Blume–Capel model on the flattened diamond lattice, with J₁, J₂, J₃ and D

The infinite flattened diamond lattice has sites (0,0,0), (1,1,1), repeated with periods (0,0,4), (2,0,2) and (0,2,2), with metric R² = 7x² + 7y² + z². Each site has a spin S = 0 or ±1, and H = Σ J SᵢSⱼ + Σ D Sᵢ², counting each pair once, with couplings labelled by symmetry class.

class | R² | example | pairs per site
1 | 15 | (0,0,0) to (1,1,1) | 2
2 | 16 | (0,0,0) to (0,0,4) | 1
3 | 23 | (0,0,0) to (−1,1,3) | 2

Bound the ground-state energy per site, E₀, for (J₁, J₂, J₃, D) = (−3, 1, 1, 4), (−4, 2, 3, 2) and (5, 5, 1, 4).

With spatial averages Q = ⟨S²⟩ and C = ⟨SᵢSⱼ⟩, the energy per site is E = 2J₁C₁ + J₂C₂ + 2J₃C₃ + DQ. An inequality that holds in every state of a small cluster can be averaged over all the cluster's symmetry images. That makes it a linear constraint on these moments in any configuration, periodic or not. Below, a, b, c, … are the values on a cluster's sites, in order, and brackets give the classes of their pairs. Each step adds a constraint that the last optimum violates, and minimizes E again. The steps were picked from a wider search, with the final certificate known.

For (−3, 1, 1, 4), E = 4Q − 6C₁ + C₂ + 2C₃. Term by term, E ≥ −9 at the moments (Q, C₁, C₂, C₃) = (0, 1, −1, −1).
On the pair a (0,0,0), b (1,1,1) [in class 1], the integer N = b−a has ⟨N⟩ = 0 and ⟨N²⟩ = 2Q − 2C₁, so N(N−1) ≥ 0 gives L₁ = Q − C₁ ≥ 0. It was −1 at the last optimum; now linear programming gives E ≥ −5 at (1, 1, −1, −1).
On the tetrahedron a (0,0,0), b (1,1,1), c (2,0,2), d (0,0,4) [ab, bc in class 1; ad in 2; bd in 3; ac, cd in a further class 4, with R² = 32], N = 3b+d−a−3c has ⟨N⟩ = 0 and ⟨N²⟩ = 20Q − 24C₁ − 2C₂ + 6C₃, so N(N−1) ≥ 0 gives L₂ = 10Q − 12C₁ − C₂ + 3C₃ ≥ 0. It was −4; now E ≥ −3 at (1, 2/3, −1, −1).
On (0,0,0), (1,1,1), (0,0,4) [ab in 1; ac in 2; bc in 3], a² + c² + ab + 2ac + bc ≥ 0 in all 3³ states, so L₃ = 2Q + C₁ + 2C₂ + C₃ ≥ 0. It was −1/3; now E ≥ −43/15 at (1, 11/15, −1, −11/15).
On the tetrahedron a (1,−1,−1), b (0,0,0), c (1,1,1), d (2,0,2) [ab, bc, cd in 1; ad in 3], −ab + ad − bc − cd ≥ −2 in all 3⁴ states, so L₄ = 2 − 3C₁ + C₃ ≥ 0. It was −14/15; now E ≥ −51/23 at (16/23, 15/23, −1, −1/23).
On (0,0,0), (0,0,4) [in class 2], a² + b² + 2ab ≥ 0 in all 3² states, so L₅ = Q + C₂ ≥ 0. It was −7/23; now E ≥ −43/22 at (15/22, 1/2, −15/22, −1/2).
On the sites of L₄, a² + b² + c² + d² − 2ab + ad − bc − 2cd ≥ 0 in all 3⁴ states, so L₆ = 4Q − 5C₁ + C₃ ≥ 0. It was −3/11; now E ≥ −7/4 at (3/4, 1/2, −3/4, −1/2).
The certificate is E + 7/4 = (3/8)L₃ + (7/8)L₄ + (1/4)L₅ + (3/4)L₆, in which no term is negative. From above, a search of periodic cells suggests S = 0 where z ≡ 0, 4 mod 8; S = −1 for 1, 2, 3; otherwise S = +1 (8-site cell). Per cell SᵢSⱼ sums to 8 over 16, −6 over 8 and −8 over 16 pairs, which matches the optimum, so E₀ = −7/4.
Relative to the ordering energy (a uniformly random configuration’s energy minus this one’s), 8/3 + 7/4 = 53/12, the gap went 164%, 74%, 28%, 25%, 11%, 4.6%, 0, and dropping one constraint reopens it to 5.7% (L₃), 15% (L₄), 1.1% (L₅) or 4.6% (L₆). The simpler choice of S = −1 where x + y − z ≡ 0, 1 mod 8; otherwise S = +1 (4-site cell) has moments (1, 1/2, −1, −1/2), so the certificate's nonzero term is L₆ = 1, and it lies (3/4)·1 = 3/4 above the lower bound.

For (−4, 2, 3, 2), E = 2Q − 8C₁ + 2C₂ + 6C₃. With L₁ to L₆, E ≥ −8 at (2/3, 1/3, −1/3, −1).
On the sites of L₃, b² + c² + ab + ac + 2bc ≥ 0 in all 3³ states, so L₇ = 2Q + C₁ + C₂ + 2C₃ ≥ 0. It was −2/3; now E ≥ −38/5 at (1, 2/5, −4/5, −4/5).
On the sites of L₃, ab + ac + bc ≥ −1 in all 3³ states, so L₈ = 1 + C₁ + C₂ + C₃ ≥ 0. It was −1/5; now E ≥ −52/7 at (6/7, 3/7, −5/7, −5/7).
The certificate is E + 52/7 = (1/7)L₃ + (23/7)L₄ + (6/7)L₇ + (6/7)L₈. Take S = 0 where z ≡ 0 mod 7; S = −1 for 1, 2, 3; otherwise S = +1 (14-site cell). Per cell SᵢSⱼ sums to 12 over 28, −10 over 14 and −20 over 28 pairs, which matches the optimum, so E₀ = −52/7.
Relative to the ordering energy, 4/3 + 52/7 = 184/21, the gap went 6.5%, 2.0%, 0, and dropping one constraint reopens it to 0.30% (L₃), 29% (L₄), 6.5% (L₇) or 2.0% (L₈). For general couplings the multipliers are (8J₂ + 3D − 4J₁ − 12J₃)/14 on L₃, (2J₂ + 4J₃ − 8J₁ − D)/14 on L₄, (2J₁ − 4J₂ + 6J₃ + 2D)/7 on L₇ and (2J₁ + 3J₂ + 6J₃ − 5D)/7 on L₈. Varying J₂ alone, the proof holds for 7/4 ≤ J₂ ≤ 7/2. Below 7/4 the structure is beaten by S = −1 where z ≡ 0, 1, 5 mod 6; otherwise S = +1 (6-site cell), with moments (1, 1/3, −1/3, −1). Above 7/2 it is beaten by S = −1 where x + y − z ≡ 0, 1 mod 8; otherwise S = +1 (4-site cell), with moments (1, 1/2, −1, −1/2).

For (5, 5, 1, 4), E = 4Q + 10C₁ + 5C₂ + 2C₃. With L₁ to L₈, E ≥ −9 at (1, −1, −1, 1).
On the sites of L₄, ab − ad + bc + cd ≥ −2 in all 3⁴ states, so L₉ = 2 + 3C₁ − C₃ ≥ 0. It was −2; now E ≥ −41/7 at (4/7, −5/7, −1/7, −1/7).
On the sites of L₃, a² + b² + 2ab + ac + bc ≥ 0 in all 3³ states, so L₁₀ = 2Q + 2C₁ + C₂ + C₃ ≥ 0. It was −4/7; now E ≥ −27/5 at (4/5, −3/5, −3/5, 1/5).
The certificate is E + 27/5 = (6/5)L₃ + (9/5)L₈ + (9/5)L₉ + (4/5)L₁₀. Take S = 0 where z ≡ 0 mod 5; S = −1 for 1, 3; otherwise S = +1 (10-site cell). Per cell SᵢSⱼ sums to −12 over 20, −6 over 10 and 4 over 20 pairs, which matches the optimum, so E₀ = −27/5.
Relative to the ordering energy, 8/3 + 27/5 = 121/15, the gap went 45%, 5.7%, 0, and dropping one constraint reopens it to 3.3% (L₃), 7.4% (L₈), 45% (L₉) or 5.7% (L₁₀). As C₁ = −3/5 − (1/5)L₃ + (1/5)L₈ + (1/5)L₉ + (1/5)L₁₀, any configuration within ε of E₀ has −3/5 − (1/6)ε ≤ C₁ ≤ −3/5 + (1/4)ε.

The searches whose results were kept took 0.5 s.